Bottom of the lowest band, from local energies, in a face-centred cubic lattice with space group F23

A particle in the infinite continuum has H = −∇² + V, where

V = −2 C₁ − 1.5 C₂ − 0.2 C₃
C₁ = cos x cos y cos z
C₂ = sin x sin y sin z
C₃ = cos(4x + 2y) + cos(4x − 2y) + cyclic

Lengths are in units of a/2π and energies of (2πħ/a)²/2m, for a cube of side a. Reciprocal vectors G = (h, j, l) have integer entries that are all even or all odd, and |G|² = h² + j² + l². Bound the least energy E₀, which is measured from V's mean. “+ cyclic” adds the two images, under x → y → z → x, of all the terms before it in its sum.

Bounds are rounded outwards (lower ones down, upper ones up). Percentages come from the printed numbers.

Term by term V ≥ −(2×1 + 1.5×1 + 0.2×6) = −4.7, and subdividing the cell proves V ≥ v = −3.21. To improve on E₀ ≥ −3.21, write H = (∇ + ∇S)†·(∇ + ∇S) + ε, with S real and periodic. Here ε = V + ∇²S − |∇S|² is the local energy of exp(−S). The first term is nonnegative and annihilates exp(−S), so min ε ≤ E₀ ≤ max ε (Barta).

Build S from C₁, C₂ and C₃. Each symmetrized wave C below has −∇²C = tC, so its coefficient in ∇Cᵢ·∇Cⱼ is that in CᵢCⱼ times (tᵢ + tⱼ − t)/2.

wave | t | size at most
C₁ | 3 | 1
C₂ | 3 | 1
C₃ | 20 | 6
C₄ = cos 2x + cos 2y + cos 2z | 4 | 3
C₅ = cos(2x + 2y) + cos(2x − 2y) + cyclic | 8 | 6
C₆ = cos 3x cos y cos z + cyclic | 11 | 3
C₇ = sin 3x sin y sin z + cyclic | 11 | 3
C₈ = cos 2x cos 2y cos 2z | 12 | 1
C₉ = sin 2x sin 2y sin 2z | 12 | 1
C₁₀ = cos 4x + cos 4y + cos 4z | 16 | 3
C₁₁ = cos 3x cos 3y cos z + cyclic | 19 | 3
C₁₂ = sin 3x sin 3y sin z + cyclic | 19 | 3
C₁₃ = cos 4x cos 2y cos 2z + cyclic | 24 | 3
C₁₄ = cos 5x cos y cos z + cyclic | 27 | 3
C₁₅ = sin 5x sin y sin z + cyclic | 27 | 3
C₁₆ = cos 5x cos 3y cos z + cyclic | 35 | 3
C₁₇ = sin 5x sin 3y sin z + cyclic | 35 | 3
C₁₈ = cos 6x cos 2y cos 4z + cyclic | 56 | 3
C₁₉ = cos 8x + cos 8y + cos 8z | 64 | 3
C₂₀ = cos(8x + 4y) + cos(8x − 4y) + cyclic | 80 | 6

C₁² = 1/8 + (1/8) C₄ + (1/16) C₅ + (1/8) C₈, so |∇C₁|² = 3/8 + (1/8) C₄ − (1/16) C₅ − (3/8) C₈
C₁C₂ = (1/8) C₉, so ∇C₁·∇C₂ = −(3/8) C₉
C₁C₃ = (1/2) C₆ + (1/2) C₁₁ + (1/2) C₁₄ + (1/2) C₁₆, so ∇C₁·∇C₃ = 3 C₆ + C₁₁ − C₁₄ − 3 C₁₆
C₂² = 1/8 − (1/8) C₄ + (1/16) C₅ − (1/8) C₈, so |∇C₂|² = 3/8 − (1/8) C₄ − (1/16) C₅ + (3/8) C₈
C₂C₃ = (1/2) C₇ − (1/2) C₁₂ − (1/2) C₁₅ + (1/2) C₁₇, so ∇C₂·∇C₃ = 3 C₇ − C₁₂ + C₁₅ − 3 C₁₇
C₃² = 3 + C₁₀ + 4 C₁₃ + 4 C₁₈ + C₁₉ + (1/2) C₂₀, so |∇C₃|² = 60 + 12 C₁₀ + 32 C₁₃ − 32 C₁₈ − 12 C₁₉ − 10 C₂₀

For S = s₁C₁ + s₂C₂ + s₃C₃, ε has mean −0.375 s₁² − 0.375 s₂² − 60 s₃², and its terms include C₁ times −2 − 3 s₁, C₂ times −1.5 − 3 s₂ and C₃ times −0.2 − 20 s₃.

The coefficients −2/3, −0.5 and −0.01 would make ∇²S cancel V. Tuned for a term-by-term estimate, S = −0.66 C₁ − 0.5 C₂ − 0.01 C₃ gives
ε = −0.2631 − 0.02 C₁ − 0.0232 C₄ + 0.04285 C₅ − 0.0396 C₆ − 0.03 C₇ + 0.0696 C₈ + 0.2475 C₉ − 0.0012 C₁₀ − 0.0132 C₁₁ + 0.01 C₁₂ − 0.0032 C₁₃ + 0.0132 C₁₄ − 0.01 C₁₅ + 0.0396 C₁₆ + 0.03 C₁₇ + 0.0032 C₁₈ + 0.0012 C₁₉ + 0.001 C₂₀.
The waves add up to at most 1.2530 in size, so E₀ ≥ −1.517.

Tuned for the true minimum, S = −0.59 C₁ − 0.49 C₂ − 0.009 C₃ gives
ε = −0.225435 − 0.23 C₁ − 0.03 C₂ − 0.02 C₃ − 0.0135 C₄ + 0.0367625 C₅ − 0.03186 C₆ − 0.02646 C₇ + 0.0405 C₈ + 0.216825 C₉ − 0.000972 C₁₀ − 0.01062 C₁₁ + 0.00882 C₁₂ − 0.002592 C₁₃ + 0.01062 C₁₄ − 0.00882 C₁₅ + 0.03186 C₁₆ + 0.02646 C₁₇ + 0.002592 C₁₈ + 0.000972 C₁₉ + 0.00081 C₂₀.
Subdivision proves −0.473 ≤ ε ≤ 0.17 everywhere.

Since min ε is concave in S, it can be maximized numerically, and then proved by subdivision. The listed waves join S in order of their terms' sizes in the last ε above. The shortfall is measured from the upper end of −0.2550 ≤ E₀ ≤ −0.2549, which Ritz's method and a Schur complement give in 477 fully symmetric functions (the ground state is positive, so it has that symmetry).

waves in S | rounded coefficients of C₁, C₂, C₃ | E₀ ≥ | relative shortfall | time
C₁, C₂ and C₃ | −0.59, −0.49, −0.008 | −0.464 | 82% | 1.1 s
+ C₅, C₉ | −0.61, −0.41, −0.010 | −0.369 | 45% | 3.5 s
+ C₆, C₇, C₁₆ | −0.62, −0.47, −0.010 | −0.343 | 35% | 0.8 s
+ C₄, C₈, C₁₁, C₁₄, C₁₇ | −0.65, −0.47, −0.010 | −0.275 | 7.9% | 0.96 s
+ C₁₀, C₁₂, C₁₃, C₁₅, C₁₈, C₁₉, C₂₀ | −0.65, −0.47, −0.010 | −0.270 | 5.9% | 1.3 s

Add one wave to C₁, C₂ and C₃ and optimize again, for six of the 17 others. C₅ with a rounded coefficient of −0.0062 gives E₀ ≥ −0.434 (removing 14% of the shortfall), C₆ with −0.010 gives −0.404 (29%), C₇ with −0.0078 gives −0.442 (11%), C₉ with 0.012 gives −0.370 (45%), C₁₆ with 0.0016 gives −0.439 (12%) and C₁₇ with 0.0014 gives −0.420 (21%).

Second-order perturbation theory gives −2²×(1/8)/3 − 1.5²×(1/8)/3 − 0.2²×3/20 ≈ −0.2664, which is provably too low, by about 4.5% of |E₀|.